Choosing moments to bound the energy of a seven-site piece of the triangular lattice in the extended Hubbard model

The sites, with one orbital each, lie on a triangular grid:

 1   2       3
   4   5   6
             7

The eight nearest-neighbour bonds are 1–2, 4–5–6–7, 1–4, 2–4, 2–5 and 3–6. The Hamiltonian is H = −t Σ hᵢⱼ + U Σ nᵢ↑nᵢ↓ + V Σ (nᵢ − 1)(nⱼ − 1), where hᵢⱼ = Σσ (c†ᵢσ cⱼσ + h.c.) hops along a bond. Here t = 1, U = 8 and V = 2 on the bonds, so energies are in units of t.

E₀ is the lowest energy of this finite lattice model with four electrons. Which of 10 families of constraints raise a lower bound on it most cheaply?

Bounds are rounded outwards (lower ones down, upper ones up), and in the table of candidates, shares between 1.5% and 2% are rounded down. Unless stated otherwise, gaps and percentages come from the printed numbers.

The one-electron levels are −2.675, −1.539, 0 (twice), 1, 1.214 and 2, so four free electrons close a shell below a gap of 1.539, at a total of −8.43. With the interaction, the best determinant found, which breaks spin symmetry with |n↑ − n↓| up to 0.63, gives E₀ ≤ −4.061, and a Lanczos vector of spin 0 over 441 determinants gives E₀ ≤ −5.363. Their difference, 1.302, serves as the correlation energy.

A ground state makes the matrix ⟨A†B⟩ positive semidefinite for A, B in any list of operators, and has ⟨A†(Σnᵢ − 4)⟩ = 0, so the least ⟨H⟩ under these conditions is a lower bound. The first list has 1, cᵢσ, nᵢ, nᵢ↑nᵢ↓, cᵢ↑cᵢ↓, the spins Sᵢ and their adjoints. Averaging over spin rotations and the four permutations of the sites that preserve H leaves 92 unknown moments, and the bound is −8.477. No state has the optimal moments found. They make site 6 empty, single and double with probabilities p₀ = 0.057, p₁ = 0.943 and p₂ = 0.000, for which Cauchy–Schwarz limits √(⟨h₃₆⟩² + ⟨h₅₆⟩² + ⟨h₆₇⟩²) to √(8p₁)(√p₀ + √p₂) = 0.66, yet they have √(0.999² + 1.258² + 0.999²) = 1.89.

At site 2 the equations of motion are
  [c₂↑, H] = −c₁↑ − c₄↑ − c₅↑ + 8n₂↓c₂↑ + φc₂↑,
  [n₂↓c₂↑, H] = 8n₂↓c₂↑ + φn₂↓c₂↑ − (n₂↓c₁↑ − S⁻₂c₁↓ + c†₁↓c₂↑c₂↓) − (n₂↓c₄↑ − S⁻₂c₄↓ + c†₄↓c₂↑c₂↓) − (n₂↓c₅↑ − S⁻₂c₅↓ + c†₅↓c₂↑c₂↓),
where φ = 2(n₁ − 1) + 2(n₄ − 1) + 2(n₅ − 1) is the potential of the other sites.
They suggest some of these 10 candidates, each taken together with adjoints, spin-rotated images and i ↔ j:
- Hubbard operators: nᵢ↓cᵢ↑ on the 7 sites
- bond hops: c†ᵢσ cⱼσ′ on the 8 bonds
- bond pairs: cᵢσ cⱼσ′ on the 8 bonds
- spin-dressed electrons: Sᶻᵢcⱼ↑ + S⁻ᵢcⱼ↓ on the 8 bonds
- pair-dressed holes: c†ⱼ↓cᵢ↑cᵢ↓ on the 8 bonds
- spin twists: Sᵢ×Sⱼ on the 8 bonds
- distant charge dressings: nᵢcₖ↑ on the 6 pairs i, k two bonds apart
- distant pair dressings: c†ₖ↓cᵢ↑cᵢ↓ on the 6 pairs i, k two bonds apart
- three-site operators: the spin-½ parts of c†cc, one factor per site, on the 9 connected triples
- stationarity conditions: ⟨[H, A†B]⟩ = 0, true of any eigenstate, for A and B of the form cᵢ↑ or nᵢ↓cᵢ↑

Each round tries every candidate left. The table gives the share of the remaining gap that it closes, and in brackets the moments that it adds. Of those that close at least 2% and a third of the round's largest share, the best per added moment is kept. A row ends when its family is kept. We stop after six rounds. Figures for sets whose bounds aren't printed use unrounded values.

candidate | round 1 | round 2 | round 3 | round 4 | round 5 | round 6
Hubbard operators | 43% (34)
bond hops | 79% (101) | 68% (92) | 43% (79)
bond pairs | 48% (54) | 26% (45) | 19% (45) | 23% (23)
spin-dressed electrons | 0% (92) | 12% (106) | 32% (164) | 31% (145) | 35% (145)
pair-dressed holes | 41% (82) | 24% (107) | 9% (165) | 14% (145) | 12% (138) | 25% (167)
spin twists | 0% (12) | 0% (12) | 0% (12) | 7% (33) | 5% (33) | 2% (20)
distant charge dressings | 17% (60) | 56% (72)
distant pair dressings | 7% (55) | 12% (74) | 4% (96) | 2% (96) | 4% (84) | 13% (122)
three-site operators | 5% (389) | 10% (485) | 21% (619) | 45% (554) | 42% (538) | 60% (603)
stationarity conditions | 0% (42) | 0% (42) | 3% (38) | 1.8% (35) | 1% (34) | 3% (28)

round | added | moments | largest block | seconds for the kept set | E₀ ≥ | gap/correlation energy
1 | Hubbard operators | 126 | 10 | 0.04 | −7.131 | 136%
2 | distant charge dressings | 198 | 17 | 0.08 | −6.149 | 60%
3 | bond hops | 277 | 19 | 0.07 | −5.810 | 34%
4 | bond pairs | 300 | 19 | 0.1 | −5.709 | 27%
5 | spin-dressed electrons | 445 | 26 | 0.2 | −5.589 | 17%
6 | pair-dressed holes | 612 | 35 | 0.3 | −5.533 | 13%

The spin-dressed electrons work together with the Hubbard operators: they raise the bound by under 0.001 in round 1, but by 0.219 in round 2. Once the distant charge dressings are in, the gain from pair-dressed holes falls from 0.418 to 0.069. Leaving one family out of the final set multiplies its gap by 1.74 (Hubbard operators), 1.67 (distant charge dressings), 2.2 (bond hops), 1.15 (bond pairs), 1.80 (spin-dressed electrons) and 1.33 (pair-dressed holes).

Here are some uncertified moments of the optima found, beside the symmetry-averaged trial state's. Spin correlations are left out where the energy needn't fix them yet.

moment | round 1 | round 2 | round 6 | trial state
⟨n₁⟩ | 0.558 | 0.500 | 0.507 | 0.465
⟨n₂⟩ | 0.677 | 0.716 | 0.680 | 0.700
⟨n₃⟩ | 0.267 | 0.287 | 0.313 | 0.311
⟨n₅⟩ | 0.610 | 0.565 | 0.567 | 0.529
⟨n₆⟩ | 0.943 | 0.929 | 0.940 | 0.983
⟨n₁↑n₁↓⟩ | 0.014 | 0.013 | 0.013 | 0.014
⟨n₂↑n₂↓⟩ | 0.049 | 0.039 | 0.036 | 0.039
⟨n₃↑n₃↓⟩ | 0.0002 | 0.002 | 0.002 | 0.003
⟨n₅↑n₅↓⟩ | 0.028 | 0.020 | 0.018 | 0.020
⟨n₆↑n₆↓⟩ | 0.144 | 0.099 | 0.133 | 0.156
⟨h₁₂⟩ | 0.997 | 0.940 | 0.932 | 0.963
⟨h₂₄⟩ | 1.170 | 1.096 | 1.137 | 1.171
⟨h₂₅⟩ | 0.792 | 0.731 | 0.698 | 0.636
⟨h₃₆⟩ | 0.995 | 0.943 | 0.958 | 1.002
⟨h₅₆⟩ | 1.008 | 0.908 | 0.911 | 1.006
⟨S₁·S₂⟩ | – | – | −0.130 | −0.134
⟨S₂·S₄⟩ | – | – | −0.262 | −0.286
⟨S₂·S₅⟩ | – | – | −0.085 | −0.060
⟨S₃·S₆⟩ | – | – | −0.123 | −0.146

The mean occupations per one-electron orbital, each rounded on its own, are:

level | round 1 | round 2 | round 6 | trial state
−2.675 | 1.939 | 1.854 | 1.816 | 1.834
−1.539 | 1.740 | 1.650 | 1.737 | 1.813
0.000 | 0.104 | 0.132 | 0.107 | 0.057
1.000 | 0.092 | 0.168 | 0.111 | 0.114
1.214 | 0.018 | 0.034 | 0.066 | 0.063
2.000 | 0.003 | 0.030 | 0.057 | 0.063

With the multipliers checked in interval arithmetic, the families kept give −5.533 ≤ E₀ ≤ −5.363. For other values of V, here is the bracket with the first list and Hubbard operators, and the share of it that one more family closes.

V | 0 | 1 | 4 | 8
E₀ ≤ | −6.156 | −5.548 | −7.432 | −19.039
E₀ ≥ | −6.566 | −6.610 | −10.357 | −22.057
bond hops | 28% | 59% | 84% | 76%
bond pairs | 0% | 26% | 49% | 86%
spin-dressed electrons | 76% | 26% | 9% | 7%
pair-dressed holes | 26% | 24% | 24% | 27%
spin twists | 0% | 0% | 0% | 0%
distant charge dressings | 16% | 46% | 71% | 88%
distant pair dressings | 5% | 14% | 25% | 56%
three-site operators | 42% | 19% | 13% | 51%
stationarity conditions | 25% | 0% | 0% | 0%